Choosing moments to bound the energy of 6-phenylfulvene in the Hubbard model

The molecule is C₁₂H₁₀, with the SMILES C1=CC(=Cc2ccccc2)C=C1. Its 12 carbons, numbered in that order, have one π orbital each, and the 13 bonds are 1–2–…–10, 11–12, 1–12, 3–11 and 5–10. The Hamiltonian is H = −t Σ hᵢⱼ + U Σ nᵢ↑nᵢ↓, where hᵢⱼ = Σσ (c†ᵢσ cⱼσ + h.c.) hops along a bond. Here t = 1 and U = 1.5, so energies are in units of t.

E₀ is the lowest energy of this finite lattice model with 12 π electrons. Which of 10 families of constraints raise a lower bound on it most?

Bounds are rounded outwards (lower ones down, upper ones up). Unless stated otherwise, gaps and percentages come from the printed numbers.

The Hückel levels are −2.246, −2, −1.334, −1, −0.793, −0.618, 0.178, 1, 1.183, 1.618, 1.821 and 2.190, so 12 free electrons close a shell below a gap of 0.796, at a total of −15.98. With the interaction, the best determinant found gives E₀ ≤ −11.441, and a Lanczos vector of spin 0 over 853,776 determinants gives E₀ ≤ −11.896. Their difference, 0.455, serves as the correlation energy.

A ground state makes the matrix ⟨A†B⟩ positive semidefinite for A, B in any list of operators, and has ⟨A†(Σnᵢ − 12)⟩ = 0, so the least ⟨H⟩ under these conditions is a lower bound. The first list has 1, cᵢσ, nᵢ, nᵢ↑nᵢ↓, cᵢ↑cᵢ↓, the spins Sᵢ and their adjoints. Averaging over spin rotations and the four permutations of the atoms that preserve H leaves 250 unknown moments, and the bound is −15.758. No state has the optimal moments found. They make atom 5 empty, single and double with probabilities p₀ = 0.000, p₁ = 1.000 and p₂ = 0.000, for which Cauchy–Schwarz limits √(⟨h₄₅⟩² + ⟨h₅₆⟩² + ⟨h₅,₁₀⟩²) to √(8p₁)(√p₀ + √p₂) = 0.00, yet they have √(0.899² + 1.190² + 1.190²) = 1.91.

At atom 3 the equations of motion are
  [c₃↑, H] = −c₂↑ − c₄↑ − c₁₁↑ + 1.5n₃↓c₃↑,
  [n₃↓c₃↑, H] = 1.5n₃↓c₃↑ − (n₃↓c₂↑ − S⁻₃c₂↓ + c†₂↓c₃↑c₃↓) − (n₃↓c₄↑ − S⁻₃c₄↓ + c†₄↓c₃↑c₃↓) − (n₃↓c₁₁↑ − S⁻₃c₁₁↓ + c†₁₁↓c₃↑c₃↓).
They suggest some of these 10 candidates, each taken together with adjoints, spin-rotated images and i ↔ j:
- Hubbard operators: nᵢ↓cᵢ↑ on the 12 atoms
- bond hops: c†ᵢσ cⱼσ′ on the 13 bonds
- bond pairs: cᵢσ cⱼσ′ on the 13 bonds
- spin-dressed electrons: Sᶻᵢcⱼ↑ + S⁻ᵢcⱼ↓ on the 13 bonds
- pair-dressed holes: c†ⱼ↓cᵢ↑cᵢ↓ on the 13 bonds
- spin-3/2 operators: S⁺ᵢcⱼ↓ on the 13 bonds
- assisted hops: Σσ (nᵢ,−σ − ½)c†ᵢσ cⱼσ on the 13 bonds
- distant spin dressings: Sᶻᵢcₖ↑ + S⁻ᵢcₖ↓ on the 16 pairs i, k two bonds apart
- three-site operators: the spin-½ parts of c†cc, one factor per atom, on the 16 connected triples
- two-site density matrices: ρ ⪰ 0 on the 13 bonds

Each round tries every candidate left. The table gives the share of the remaining gap that it closes, and the best is kept. A row ends when its family is kept, and too large means over 3500 moments. We stop after five rounds. Figures for sets whose bounds aren't printed use unrounded values.

candidate | round 1 | round 2 | round 3 | round 4 | round 5
Hubbard operators | 90%
bond hops | 76% | <0.1% | 4% | 2% | 14%
bond pairs | 41% | 0% | 0% | 0% | 13%
spin-dressed electrons | 0% | 58%
pair-dressed holes | 47% | 7% | 5% | 7%
spin-3/2 operators | 0% | 0% | 4% | 0.5% | 0.1%
assisted hops | 39% | 0% | 0.1% | 0.2% | 2%
distant spin dressings | 0% | 38% | 49%
three-site operators | 0% | 14% | 41% | too large | too large
two-site density matrices | 32% | 0% | 0.2% | 1% | 6%

round | added | moments | largest block | seconds for the kept set | E₀ ≥ | gap/correlation energy
1 | Hubbard operators | 348 | 16 | 0.3 | −12.274 | 83%
2 | spin-dressed electrons | 698 | 31 | 1.0 | −12.056 | 35%
3 | distant spin dressings | 1365 | 48 | 4.9 | −11.978 | 18%
4 | pair-dressed holes | 2103 | 63 | 12 | −11.972 | 17%
5 | bond hops | 2324 | 63 | 17 | −11.961 | 14%

The spin-dressed electrons work together with the Hubbard operators: they raise the bound by under 0.001 in round 1, but by 0.218 in round 2. Once the Hubbard operators are in, the gain from bond hops falls from 2.930 to under 0.001. Leaving one family out of the final set multiplies its gap by 5.5 (Hubbard operators), 2.6 (spin-dressed electrons), 2.0 (distant spin dressings), 1.22 (pair-dressed holes) and 1.17 (bond hops).

Here are some uncertified moments of the optima found, beside the symmetry-averaged trial state's. Spin correlations are left out where the energy needn't fix them yet.

moment | round 1 | round 2 | round 5 | trial state
⟨n₁⟩ | 1.034 | 1.055 | 1.056 | 1.058
⟨n₂⟩ | 1.039 | 1.075 | 1.079 | 1.083
⟨n₃⟩ | 1.028 | 1.016 | 1.016 | 1.018
⟨n₄⟩ | 0.920 | 0.866 | 0.850 | 0.836
⟨n₅⟩ | 0.992 | 0.986 | 0.989 | 0.991
⟨n₁↑n₁↓⟩ | 0.177 | 0.209 | 0.217 | 0.224
⟨n₂↑n₂↓⟩ | 0.165 | 0.215 | 0.227 | 0.236
⟨n₃↑n₃↓⟩ | 0.191 | 0.203 | 0.209 | 0.217
⟨n₄↑n₄↓⟩ | 0.106 | 0.116 | 0.122 | 0.125
⟨n₅↑n₅↓⟩ | 0.184 | 0.195 | 0.200 | 0.207
⟨h₁₂⟩ | 1.351 | 1.457 | 1.491 | 1.518
⟨h₁,₁₂⟩ | 1.086 | 0.997 | 0.967 | 0.953
⟨h₂₃⟩ | 0.947 | 0.893 | 0.873 | 0.860
⟨h₃₄⟩ | 1.218 | 1.320 | 1.359 | 1.385
⟨h₄₅⟩ | 0.987 | 0.962 | 0.937 | 0.915
⟨S₁·S₂⟩ | – | −0.321 | −0.315 | −0.311
⟨S₁·S₁₂⟩ | – | −0.153 | −0.127 | −0.113
⟨S₂·S₃⟩ | – | −0.125 | −0.100 | −0.087
⟨S₃·S₄⟩ | – | −0.259 | −0.247 | −0.249

The mean occupations per one-electron orbital, each rounded on its own, are:

level | round 1 | round 2 | round 5 | trial state
−2.246 | 1.986 | 1.986 | 1.977 | 1.978
−2.000 | 1.982 | 1.986 | 1.978 | 1.977
−1.334 | 1.957 | 1.962 | 1.966 | 1.966
−1.000 | 1.927 | 1.942 | 1.952 | 1.962
−0.793 | 1.863 | 1.897 | 1.925 | 1.947
−0.618 | 1.726 | 1.880 | 1.917 | 1.947
0.178 | 0.414 | 0.188 | 0.129 | 0.078
1.000 | 0.056 | 0.045 | 0.043 | 0.036
1.183 | 0.040 | 0.034 | 0.032 | 0.031
1.618 | 0.020 | 0.037 | 0.034 | 0.032
1.821 | 0.017 | 0.026 | 0.026 | 0.026
2.190 | 0.012 | 0.017 | 0.021 | 0.020

With the multipliers checked in interval arithmetic, the families kept give −11.961 ≤ E₀ ≤ −11.896. For other values of U, here is the bracket with the first list and Hubbard operators, and the share of it that one more family closes. Families that would need 1800 moments or more in the original model are left out.

U | 1 | 2 | 4 | 8 | 16
E₀ ≤ | −13.152 | −10.752 | −7.304 | −4.117 | −2.137
E₀ ≥ | −13.335 | −11.350 | −8.585 | −5.532 | −3.094
bond hops | 0% | 0.2% | 0% | 0% | 0%
bond pairs | 0% | 0% | 0% | 0% | 0%
spin-dressed electrons | 57% | 58% | 55% | 56% | 60%
pair-dressed holes | 8% | 7% | 7% | 5% | 2%
spin-3/2 operators | 0% | 0% | 0% | 0% | 0%
assisted hops | 0% | 0% | 0% | 0% | 0%
distant spin dressings | 41% | 35% | 26% | 18% | 10%
two-site density matrices | 0% | 0% | 0% | 0% | 0%